Local energies of the chain of Heisenberg dimers with Ising links in a field

Each cell n ∈ ℤ has two spins ½, with Pauli matrices (Xₙ, Yₙ, Zₙ) and (X′ₙ, Y′ₙ, Z′ₙ), and

H = Σₙ [XₙX′ₙ + YₙY′ₙ + ZₙZ′ₙ + X′ₙXₙ₊₁ − Zₙ − Z′ₙ].

Bound the ground-state energy per cell, e, by Barta's inequality with Jastrow functions.

Bounds are rounded outwards (lower ones down, upper ones and ⟨H⟩ up). Gaps come from the printed bounds.

Turning sites 1, 2, 3, 4, … by π about z leaves no positive off-diagonal element. The ground state is then nonnegative, so for any ψ > 0, e is an average of the local energy Hψ/ψ per cell over configurations, and at least its minimum. A pattern lists the sites in the order 1, 1′, 2, … and repeats.

For ψ = 1 the local energy is −2 on ↑↑, −4 on ↑↓, 2 on ↓↓, −3 on ↑↑↑↓ and −10/3 on ↑↑↑↓↑↓, and a search of all patterns finds nothing lower than −4.

For ψ = Πₙ u^((1/2) (Zₙ + Z′ₙ)) v^((1/2) ZₙZ′ₙ), lowering Zₙ and raising Z′ₙ multiplies ψ by 1; lowering Z′ₙ and lowering Zₙ₊₁, by u⁻² v^(−Zₙ − Z′ₙ₊₁); lowering Z′ₙ and raising Zₙ₊₁, by v^(−Zₙ + Z′ₙ₊₁) (with the values before the move).

pattern | local energy | at u = 9/7, v = 8/15
↑↑ | −1 − u⁻²v⁻² | −3.1267
↑↓ | −3 − v² | −3.2844
↓↓ | 3 − u²v⁻² | −2.8115
↑↑↑↓ | −2.5 − 0.5u⁻² | −2.8025
↑↓↓↑ | −3 − 0.5(u⁻²v² + u²v²) | −3.32114
↑↓↑↓↓↑ | −3 − (1/3)(u⁻²v² + v² + u²v²) | −3.3089

Each piece of the local energy depends on at most four consecutive spins, so a configuration is a path through overlapping words, and the lowest is a cycle. The table shows a few, including the lowest from a search of them all, the pattern ↑↓↓↑, so e ≥ −3.3212.

A matrix-product state of bond dimension 32 gives e ≤ −3.150. Each row below optimizes one factor for every product of z components of its type. Distances count places in the order above. The factors printed above were simplified, so a row of the same type can do better. A gap is the distance to −3.150 as a fraction of |e| ≈ 3.150.

products | factors | e ≥ | gap | some lowest patterns | ⟨H⟩ in ψ | time
one site | 2 | −4 | 27% | ↑↓, ↓↑ | −1.99999 | 0.01 s
pairs, distance ≤ 1 | 4 | −3.282 | 4.2% | ↑↑, ↑↓, ↓↑ | −2.962 | 0.02 s
pairs, distance ≤ 2 | 6 | −3.269 | 3.8% | ↑↑, ↑↓, ↓↑ | −2.970 | 0.01 s
pairs, distance ≤ 3 | 8 | −3.268 | 3.7% | ↑↑, ↑↓, ↓↑ | −2.970 | 0.03 s
pairs, distance ≤ 4 | 10 | −3.266 | 3.7% | ↑↑, ↑↓, ↓↑ | −2.964 | 0.04 s
pairs, distance ≤ 5 | 12 | −3.266 | 3.7% | ↑↑, ↑↓, ↓↑ | −2.965 | 0.1 s
pairs, distance ≤ 6 | 14 | −3.266 | 3.7% | ↑↑, ↑↓, ↓↑ | not computed | 0.5 s
degree ≤ 4, distance ≤ 2 | 8 | −3.268 | 3.7% | ↑↑, ↑↓, ↓↑ | −2.960 | 0.01 s
degree ≤ 4, distance ≤ 3 | 16 | −3.188 | 1.2% | ↑↓, ↓↑, ↑↓↓↑ | −3.061 | 0.1 s

So local energies and that state give −3.188 ≤ e ≤ −3.150. The lower bound comes from the optimized factors of the row “degree ≤ 4, distance ≤ 3”, by a separate certificate that is not printed. For comparison, locally translation-invariant density matrices on eight spins give e ≥ −3.166 (0.9 s), a gap of 0.016, which is 2.4 times narrower than the 0.038 of local energies. Altogether, with those density matrices, −3.166 ≤ e ≤ −3.150.